Weighted clusters for the spin-1 Heisenberg model on a bond-depleted triangular lattice, J = (1, 1, 1)

Spins 1 sit on an infinite triangular lattice with 4/9 of its bonds removed. Its 2D cell has three sites (A1, A2, B), and A2(1,0) is A2 shifted by (1,0) cells. Each cell's five bonds form three symmetry classes:
class 1, J₁ = 1: A1–A2(1,0), A1–A2(0,1) (making chains)
class 2, J₂ = 1: A1–B, A2–B (making three-site paths)
class 3, J₃ = 1: A1–A2 (making dimers)
H = Σ J Sᵢ·Sⱼ counts each bond once, with ħ = 1. Bound the ground-state energy per site, e.

Bounds are rounded outwards (lower ones down, upper ones up). Gaps and percentages come from the printed numbers.

Let c₁, c₂, c₃ be the means of ⟨S·S⟩ over each class. Then e = (2/3)c₁ + (2/3)c₂ + (1/3)c₃. Adding angular momenta shows 2c₁ ≥ −3 on a two-arm star (A1, A2(1,0), A2(0,1)) and 2c₂ + c₃ ≥ −3 on a triangle (A1, A2, B). Multiplying by 1/3 and 1/3 and summing gives e ≥ −2.0000.

Any state bounds e from above. These repeat a unit along the given cell vectors, perhaps with commuting or disjoint gates on top, so that interval arithmetic can evaluate them on the infinite lattice.
optimized unit | repeated by | e ≤
six unentangled spins | (1,1) (1,−1) | −1.1666
six spins with 10 commuting gates exp(−iθSᶻSᶻ), one a bond, in local axes | (1,1) (1,−1) | −1.4045
one 9-site cluster | (1,2) (1,−1) | −1.3574
one 9-site cluster joined by three 3-site gates | (1,2) (1,−1) | −1.4342

For Anderson's cluster bound, spread one cell's total couplings, 2 for c₁, 2 for c₂ and 1 for c₃, over the matching terms in a cluster, to make an operator W. Averaged over its symmetry copies, ⟨W⟩ = 3e in the ground state, so e ≥ λ/3 for its lowest eigenvalue λ. The weights can be tuned, and other terms added with weights that cancel over equivalent places, since neither changes that average. These are five of 38 clusters tried with tuned weights, each the best trade-off of bound and simplicity in its size range, except IV, picked as a weaker contrast:
I, A1 with its four neighbours: A1, A2, B, A2(1,0), A2(0,1)
II, A1 with its four neighbours and one further site: A1, A2, B, A2(1,0), A2(0,1), A1(−1,0)
III, B with its two neighbours and four further sites: B, A1, A2, A1(0,−1), A2(1,0), A1(−1,0), A2(0,1)
IV, a hexagon with two of its ten neighbours: A1, A2, A1(−1,0), A2(−1,1), A1(−1,1), A2(0,1), B(−1,0), B(0,1)
V, B with its two neighbours and seven further sites: B, A1, A2, A1(−1,0), A2(0,1), A1(−1,1), A2(−1,1), B(−1,1), A1(0,−1), A2(1,0)

The table has certified lower bounds on e, with the number of free weights in brackets. The gap is from a row's best bound to the best trial state's energy, relative to that energy's magnitude, 1.4342.
cluster | sites | bonds by class | equal weights | tuned weights | added pair terms | added four-site terms | gap | seconds
I | 5 | 2+2+1 | −1.6667 | −1.6464 (2) | −1.5965 (4) | none free | 11% | 0.1
II | 6 | 3+2+1 | −1.6652 | −1.6239 (3) | −1.5896 (10) | −1.5888 (16) | 11% | 0.4
III | 7 | 4+2+1 | −1.5875 | −1.5875 (1) | −1.5875 (4) | none free | 11% | 0.2
IV | 8 | 4+2+2 | −2.3418 | −2.3418 (2) | −2.3418 (4) | none free | 63% | 0.5
V | 10 | 6+4+2 | −1.6208 | −1.5812 (4) | −1.5575 (16) | not run | 8.6% | 36
On V, tuned weights close 21% of the gap from −1.6208 and added pair terms 13%. The 7 sites of III beat the 8 of IV by 0.7543.

Number the sites of III from 1 to 7. Equal weights put 0.5 for c₁ on 2–5, 2–7, 3–4, 3–6; 1 for c₂ on 1–2, 1–3; 1 for c₃ on 2–3. For total Sᶻ = 0, 1, 2, 3, 4, W's lowest levels are −4.7623, −4.7623, −4.7623, −4.7337, −4.0259, and no other sector goes below the least of them. Interval Cholesky factorization proves W ≥ −4.7623, so e ≥ −1.5875.

The best lower bound is the table's entry for V with added pair terms, whose certificate isn't printed. So −1.5575 ≤ e ≤ −1.4342, which is 0.2676 to 0.3909 below the unentangled state's −1.1666. Diagonalizing 12 sites with periods (2,−2) (1,1) gives an uncertified −1.5477.
uncertified mean | optimum of cluster V | best trial state | difference × coefficient in e
c₁ | −1.2724 | −1.1050 | 0.1116
c₂ | −0.9052 | −0.8440 | 0.0408
c₃ | −0.3173 | −0.4046 | −0.0291
The last column adds up to 0.1233, which is cluster V's gap.

Retuning cluster III, without added terms, at other values of J₃ gives these bounds, beside its uncertified means:
J₃ | e ≥ | c₁ | c₂ | c₃
0.25 | −1.6846 | −1.28 | −1.34 | 0.75
0.5 | −1.6273 | −1.30 | −1.29 | 0.60
0.75 | −1.5874 | −1.32 | −1.19 | 0.33
1.25 | −1.6378 | −1.25 | −0.73 | −0.77
1.5 | −1.7144 | −1.19 | −0.56 | −1.09
2 | −1.9218 | −1.14 | −0.37 | −1.37
Used as a trial state at another J₃, the original ground state has energy e + ((1/3)c₃)(J₃ − 1), which can't be below that row's bound. Since e ≤ −1.4342, J₃ = 2 gives c₃ ≥ (−1.9218 + 1.4342)/(1/3) ≥ −1.463.